Local energies for Rydberg atoms with blockade on a triangle with three tails

The bonds ⟨ij⟩ are 1–2, 1–3, 1–4, 2–3, 2–5, 3–6. Each atom is 0 or 1 (excited, at energy δ), and bonded atoms are never both excited. Each allowed flip has amplitude −g. Enclose the lowest eigenvalue E₀ for
  (a) g = 2; δ = 2 on sites 1, 2, 3 and −1 elsewhere
  (b) g = 3 on sites 1, 2, 3 and 1 elsewhere; δ = −4 on sites 1, 2, 3 and 2 elsewhere
  (c) g = 1; δ = 2

Bounds are rounded outwards (lower ones down, upper ones up). Percentages come from the rounded numbers as printed.

(a) No off-diagonal element is positive, so by Perron–Frobenius some ground state is nonnegative and has every symmetry. Up to the site permutations (1 2 3)(4 5 6) and (1 2)(4 5), the amplitudes (with their weights) are ψ₁ on 000000 (1), ψ₂ on 100000 (3), ψ₃ on 000100 (3), ψ₄ on 100010 (6), ψ₅ on 000110 (3), ψ₆ on 100011 (3), ψ₇ on 000111 (1). The weight w counts the configurations that share an amplitude. H is symmetric for the squared norm Σ wψ², and ⟨H⟩ = Σ wψ(Hψ)/Σ wψ². On the amplitudes, H acts as
  (Hψ)₁ = −6ψ₂ − 6ψ₃
  (Hψ)₂ = −2ψ₁ + 2ψ₂ − 4ψ₄
  (Hψ)₃ = −2ψ₁ − ψ₃ − 4ψ₄ − 4ψ₅
  (Hψ)₄ = −2ψ₂ − 2ψ₃ + ψ₄ − 2ψ₆
  (Hψ)₅ = −4ψ₃ − 2ψ₅ − 2ψ₆ − 2ψ₇
  (Hψ)₆ = −4ψ₄ − 2ψ₅
  (Hψ)₇ = −6ψ₅ − 3ψ₇
The row sums are −12, −4, −11, −5, −10, −6, −9, so E₀ ≥ −12 (Gershgorin).

For any positive ψ, the lowest level is a weighted average of the entry-by-entry ratios Hψ/ψ, as the overlap of ψ with that nonnegative ground state shows. So the least ratio is a lower bound (Barta), while ⟨H⟩ is an upper bound. ψ = (2, 1, 2, 1, 2, 1, 2) gives Hψ = (−18, −6, −18, −7, −18, −8, −18), with ratios −9, −6, −9, −7, −9, −8, −9. The least gives E₀ ≥ −9, and ⟨H⟩ = (−36 − 18 − 108 − 42 − 108 − 24 − 36)/(4 + 3 + 12 + 6 + 12 + 3 + 4) = −93/11 ≤ −8.4545.

ψ = (17, 6, 18, 7, 19, 8, 20) gives Hψ = (−144, −50, −156, −57, −166, −66, −174), with ratios of about −8.47, −8.33, −8.67, −8.14, −8.74, −8.25, −8.7. The least gives E₀ ≥ −166/19 ≥ −8.7369, and ⟨H⟩ = (−2448 − 900 − 8424 − 2394 − 9462 − 1584 − 3480)/(289 + 108 + 972 + 294 + 1083 + 192 + 400) ≤ −8.5955.

ψ = (35, 12, 38, 14, 41, 16, 44) gives Hψ = (−300, −102, −328, −118, −354, −138, −378), with ratios of about −8.57, −8.5, −8.63, −8.43, −8.63, −8.625, −8.59. The least gives E₀ ≥ −354/41 ≥ −8.6342, and ⟨H⟩ = (−10500 − 3672 − 37392 − 9912 − 43542 − 6624 − 16632)/(1225 + 432 + 4332 + 1176 + 5043 + 768 + 1936) ≤ −8.6020.

Hence −8.6342 ≤ E₀ ≤ −8.6020, a gap of 0.57% of the trial energy's depth below the best unsymmetrized configuration (at −3). Numerically (uncertified) E₀ ≈ −8.6025, so the lower bound has 98% of the slack.

(b) Now
  (Hψ)₁ = −9ψ₂ − 3ψ₃
  (Hψ)₂ = −3ψ₁ − 4ψ₂ − 2ψ₄
  (Hψ)₃ = −ψ₁ + 2ψ₃ − 6ψ₄ − 2ψ₅
  (Hψ)₄ = −ψ₂ − 3ψ₃ − 2ψ₄ − ψ₆
  (Hψ)₅ = −2ψ₃ + 4ψ₅ − 3ψ₆ − ψ₇
  (Hψ)₆ = −2ψ₄ − 3ψ₅
  (Hψ)₇ = −3ψ₅ + 6ψ₇
The row sums are −12, −9, −7, −7, −2, −5, 3, so E₀ ≥ −12.

ψ = (6, 5, 2, 2, 1, 1, 1) gives Hψ = (−51, −42, −16, −16, −4, −7, 3), with ratios −8.5, −8.4, −8, −8, −4, −7, 3. The least gives E₀ ≥ −17/2 = −8.5, and ⟨H⟩ = (−306 − 630 − 96 − 192 − 12 − 21 + 3)/(36 + 75 + 12 + 24 + 3 + 3 + 1) = −57/7 ≤ −8.1428.

ψ = (17, 14, 5, 5, 2, 2, 1) gives Hψ = (−141, −117, −41, −41, −9, −16, 0), with ratios of about −8.29, −8.36, −8.2, −8.2, −4.5, −8, 0. The least gives E₀ ≥ −117/14 ≥ −8.3572, and ⟨H⟩ = (−2397 − 4914 − 615 − 1230 − 54 − 96)/(289 + 588 + 75 + 150 + 12 + 12 + 1) = −9306/1127 ≤ −8.2573.

ψ = (82, 68, 23, 23, 6, 8, 2) gives Hψ = (−681, −564, −186, −191, −48, −64, −6), with ratios of about −8.30, −8.29, −8.09, −8.30, −8, −8, −3. The least gives E₀ ≥ −681/82 ≥ −8.3049, and ⟨H⟩ = (−55842 − 115056 − 12834 − 26358 − 864 − 1536 − 12)/(6724 + 13872 + 1587 + 3174 + 108 + 192 + 4) ≤ −8.2811.

Hence −8.3049 ≤ E₀ ≤ −8.2811, a gap of 0.56% of the trial energy's depth below the best unsymmetrized configuration (at −4). Numerically E₀ ≈ −8.2820, so the lower bound has 96% of the slack.

(c) Now
  (Hψ)₁ = −3ψ₂ − 3ψ₃
  (Hψ)₂ = −ψ₁ + 2ψ₂ − 2ψ₄
  (Hψ)₃ = −ψ₁ + 2ψ₃ − 2ψ₄ − 2ψ₅
  (Hψ)₄ = −ψ₂ − ψ₃ + 4ψ₄ − ψ₆
  (Hψ)₅ = −2ψ₃ + 4ψ₅ − ψ₆ − ψ₇
  (Hψ)₆ = −2ψ₄ − ψ₅ + 6ψ₆
  (Hψ)₇ = −3ψ₅ + 6ψ₇
The row sums are −6, −1, −3, 1, 0, 3, 3, so E₀ ≥ −6.

ψ = (5, 2, 2, 1, 1, 1, 1) gives Hψ = (−12, −3, −5, −1, −2, 3, 3), with ratios −2.4, −1.5, −2.5, −1, −2, 3, 3. The least gives E₀ ≥ −5/2 = −2.5, and ⟨H⟩ = (−60 − 18 − 30 − 6 − 6 + 9 + 3)/(25 + 12 + 12 + 6 + 3 + 3 + 1) = −54/31 ≤ −1.7419.

ψ = (15, 5, 6, 2, 3, 1, 2) gives Hψ = (−33, −9, −13, −4, −3, −1, 3), with ratios of about −2.2, −1.8, −2.17, −2, −1, −1, 1.5. The least gives E₀ ≥ −11/5 = −2.2, and ⟨H⟩ = (−495 − 135 − 234 − 48 − 27 − 3 + 6)/(225 + 75 + 108 + 24 + 27 + 3 + 4) = −468/233 ≤ −2.0085.

ψ = (55, 17, 21, 7, 8, 3, 3) gives Hψ = (−114, −35, −43, −13, −16, −4, −6), with ratios of about −2.07, −2.06, −2.05, −1.86, −2, −1.33, −2. The least gives E₀ ≥ −114/55 ≥ −2.0728, and ⟨H⟩ = (−6270 − 1785 − 2709 − 546 − 384 − 36 − 18)/(3025 + 867 + 1323 + 294 + 192 + 27 + 9) ≤ −2.0477.

Hence −2.0728 ≤ E₀ ≤ −2.0477, a gap of 1.2% of the trial energy's depth below the best unsymmetrized configuration (at 0). Numerically E₀ ≈ −2.0487, so the lower bound has 96% of the slack.